A lower bound on the ²D energy of Se²⁹⁺ from three moments of the distance between electrons

In Se²⁹⁺, N = 5 electrons move around a fixed nucleus of charge Z = 34. In atomic units their nonrelativistic Hamiltonian is H = Σ h_i + Σ 1/r_ij, with h = −½∇² − Z/r and the second sum over the 10 pairs. We bound E, the lowest energy with total spin S = 1/2, orbital angular momentum L = 2 and even parity, in the continuum and not just in a basis set. H conserves those and the z components of S and L, so we fix them all. States and levels of H always mean those of this sector. Working is shown rounded, but the final bounds have been verified in interval arithmetic from the exact integrals. Bounds on E are rounded outwards, and the windows between them come from the printed numbers. Some other working uses unrounded values, so its last digits may not match, and a number printed as zero may only be small.

Shells and pairs
The levels of h are −Z²/2n², which is −578 for the K shell (1s) and −144.5 for the L shell (2s and 2p). Call everything orthogonal to them external, or X. There h ≥ −Z²/18 = −64.2. The lowest occupation of the shells is K²L³, with a one-electron energy of −(11/8)Z² = −1589.5. Its only ²D term comes from the configuration 1s² 2s 2p².

The mean of any function of r₁₂ in a pair state is a combination of the direct and exchange radial integrals F^k and G^k of its k-th Legendre component. For Z = 1 these are:
integral | r₁₂ | 1/r₁₂ | 1/r₁₂²
F⁰(1s,1s) | 35/16 | 5/8 | 2/3
F⁰(1s,2s) | 1007/162 | 17/81 | 0.09007
G⁰(1s,2s) | −896/19683 | 16/729 | 512/10935
F⁰(1s,2p) | 2549/486 | 59/243 | 0.08833
G¹(1s,2p) | −896/2187 | 112/2187 | 256/3645
F⁰(2s,2s) | 2167/256 | 77/512 | 4/105
F⁰(2s,2p) | 2001/256 | 83/512 | 17/420
G¹(2s,2p) | −837/256 | 45/512 | 3/56
F⁰(2p,2p) | 1815/256 | 93/512 | 11/210
F²(2p,2p) | −165/256 | 45/512 | 2/21

They scale as 1/Z, Z and Z². Here are the pair states at Z = 34, with the mean number of pairs that the ²D term has in each.
pair | number | integrals | ⟨r₁₂⟩ | ⟨1/r₁₂⟩ | ⟨1/r₁₂²⟩
1s² ¹S | 1 | F⁰ | 0.06434 | 21.25 | 770.7
1s2s ¹S | 1/2 | F⁰ + G⁰ | 0.1815 | 7.882 | 158.2
1s2s ³S | 3/2 | F⁰ − G⁰ | 0.1842 | 6.390 | 49.99
1s2p ¹P° | 1 | F⁰ + (1/3)G¹ | 0.1502 | 8.836 | 129.2
1s2p ³P° | 3 | F⁰ − (1/3)G¹ | 0.1583 | 7.675 | 75.05
2s² ¹S | 0 | F⁰ | 0.2490 | 5.113 | 44.04
2s2p ¹P° | 1/2 | F⁰ + (1/3)G¹ | 0.1978 | 6.508 | 67.43
2s2p ³P° | 3/2 | F⁰ − (1/3)G¹ | 0.2619 | 4.516 | 26.15
2p² ¹S | 0 | F⁰ + (2/5)F² | 0.2009 | 7.371 | 104.6
2p² ³P | 0 | F⁰ − (1/5)F² | 0.2123 | 5.578 | 38.53
2p² ¹D | 1 | F⁰ + (1/25)F² | 0.2078 | 6.295 | 64.96
The pairs 2s² ¹S and 2p² ¹S have the same symmetry. The element between them, −G¹(2s,2p)/√3, is 0.05552 for r₁₂ and −1.725 for 1/r₁₂.

The upper bound
Summed over the pairs, the repulsion is 21.25 + (1/2)·7.882 + (3/2)·6.390 + 8.836 + 3·7.675 + (1/2)·6.508 + (3/2)·4.516 + 6.295 = 83.0, so the hydrogenic state has the energy −1506.5. With Z − q in place of Z in its orbitals, it has −(11/8)(Z² − q²) + 2.440(Z − q). That is least at q = 0.887, and gives E ≤ −1507.6. Hydrogenic orbitals with the separate charges 33.6 for 1s, 32.6 for 2s and 31.7 for 2p, made orthogonal in order of n, give E ≤ −1508.4.

A first lower bound
Bazley's inequality says that 1/r₁₂ ≥ Π(Π r₁₂ Π)⁻¹Π for any projector Π on pair states. For each pair we may choose Π according to where the other electrons are, since that commutes with everything that acts on the pair. Take Π to project on the KK, KL or LL pair states, whichever makes the number of K electrons 2. The resulting Hamiltonian conserves the occupation of the shells. With two K electrons, each pair within the K and L shells keeps a repulsion of 1/⟨r₁₂⟩. The exception is 2s² ¹S with 2p² ¹S, whose 2 × 2 matrix has to be inverted. That gives them 4.280 and 5.303, with −1.183 between them. All other pairs keep nothing.

In K²L³ the repulsion kept is 15.54 + (1/2)·5.510 + (3/2)·5.430 + 6.656 + 3·6.318 + (1/2)·5.055 + (3/2)·3.818 + 4.813 = 65.1, which gives an energy of −1524.4. In K²L²X, the K and L electrons must have spin 0 or 1. Of such terms, 1s² 2s² with 1s² 2p² ¹S keeps the least repulsion, 15.54 + 5.510 + 3·5.430 + 4.280 = 41.6 in 1s² 2s², likewise 46.5 in 1s² 2p², and −1.2 between them. The lower eigenvalue of that matrix is 41.3. In the same way, each other occupation that occurs in the sector has a floor under its energy.
occupation | one-electron energy ≥ | lowest term | repulsion kept | floor
K²L²X | −1509.2 | 1s² 2s² with 1s² 2p² ¹S | 41.3 | −1467.9
K²LX² | −1428.9 | 1s² 2s ²S | 26.4 | −1402.5
KL⁴ | −1156.0 | – | 0 | −1156.0
KL³X | −1075.7 | – | 0 | −1075.7
KL²X² | −995.4 | – | 0 | −995.4
L⁵ | −722.5 | – | 0 | −722.5
L⁴X | −642.2 | – | 0 | −642.2
L³X² | −561.9 | – | 0 | −561.9
Of the remaining occupations that symmetry doesn't rule out, K²X³ has the lowest floor, −1333.1.
Every floor is higher, so E ≥ −1524.4.

Spending the spare energy
The other occupations have energy to spare, and we can trade it for more repulsion in the lowest one. Write V = 1/r₁₂, W = Π(Π r₁₂ Π)⁻¹Π and Q = 1 − Π. Bazley's inequality loses Δ = ΠVΠ − W. For any operator Y, expanding (1 − r₁₂Y)†V(1 − r₁₂Y) ≥ 0 gives V ≥ Y + Y† − Y†r₁₂Y. With Y = (1 − τ)W + τVΠ, that is V ≥ ΠVΠ − (1 − τ)²Δ + τ(QVΠ + ΠVQ). The last term takes the pair out of Π, and we remove it by completing a square with any κ > 0:
V ≥ ΠVΠ − (1 − τ)²Δ − τ²σ²/κ − κQ, where σ² = ΠV²Π − (ΠVΠ)².
The best τ is Δκ/(Δκ + σ²), which recovers τΔ. In return, a pair that is outside Π now attracts with strength κ. We use this only where the other electrons' shells are those of K²L³ less a pair in Π, with its own κ and τ for KK, KL and LL pairs, and keep Bazley's inequality elsewhere.

For example, 1s2p ³P° has Δ = 7.675 − 1/0.1583 = 1.36 and σ² = 75.05 − 7.675² = 16.1. For small κ a class of pairs recovers about κΔ²/σ². Summed over the pairs:
pairs | Δ | σ² | Δ²/σ²
KK | 5.71 | 319 | 0.10
KL | 8.88 | 161 | 0.49
LL | 3.26 | 46.5 | 0.23

Each other occupation pays for every pair whose removal leaves the same shells as removing a pair from K²L³. Its spare energy, the height of its floor above −1524.4, has to cover both that payment and the gain in the bound.
occupation | spare energy | payment
K²L²X | 56.5 | 2κ_KL + 2κ_LL
K²LX² | 121.9 | κ_LL
KL⁴ | 368.4 | 4κ_KK + 6κ_KL
KL³X | 448.7 | κ_KK + 3κ_KL
KL²X² | 528.9 | κ_KL
L⁵ | 801.9 | 10κ_KK
L⁴X | 882.2 | 4κ_KK
L³X² | 962.4 | κ_KK

The occupation with the least to spare for each payment is K²L²X. A unit of its spare energy buys at first 0.49/2 = 0.24 from KL pairs or 0.23/2 = 0.11 from LL pairs. It pays nothing for KK pairs, so only the other occupations limit κ_KK. We optimize the prices in several forms, to two digits, and note which occupation has the least left over.
form | κ_KK | κ_KL | κ_LL | least left over | gain
all equal | 12 | 12 | 12 | K²L²X | 6.0
only KK pairs | 79 | 0 | 0 | L⁵ | 3.3
only KK and KL pairs | 54 | 24 | 0 | KL⁴ | 7.9
only KK and LL pairs | 79 | 0 | 25 | K²L²X | 5.4
all free | 65 | 16 | 7.4 | K²L²X | 8.3

The proof
KK pairs: σ²/κ is 319/65 = 4.91, so take τ = 0.54 ≈ 5.71/(5.71 + 4.91). The loss is 0.46²·5.71 + 0.54²·4.91 = 2.64.
KL pairs: σ²/κ is 161/16 = 10.1, so take τ = 0.47 ≈ 8.88/(8.88 + 10.1). The loss is 0.53²·8.88 + 0.47²·10.1 = 4.72.
LL pairs: σ²/κ is 46.5/7.4 = 6.28, so take τ = 0.34 ≈ 3.26/(3.26 + 6.28). The loss is 0.66²·3.26 + 0.34²·6.28 = 2.14.
So K²L³ keeps a repulsion of 83.0 − 9.5 = 73.5, for an energy of −1516.0. After paying, the lowest other floors are −1467.9 − 2·16 − 2·7.4 = −1514.7 for K²L²X, −1156.0 − 4·65 − 6·16 = −1512.0 for KL⁴ and −1402.5 − 7.4 = −1409.9 for K²LX².

Result
−1516.1 ≤ E ≤ −1508.4. The window of 7.7 is 9.3% of the hydrogenic state's repulsion, where Bazley's inequality alone left 16.0.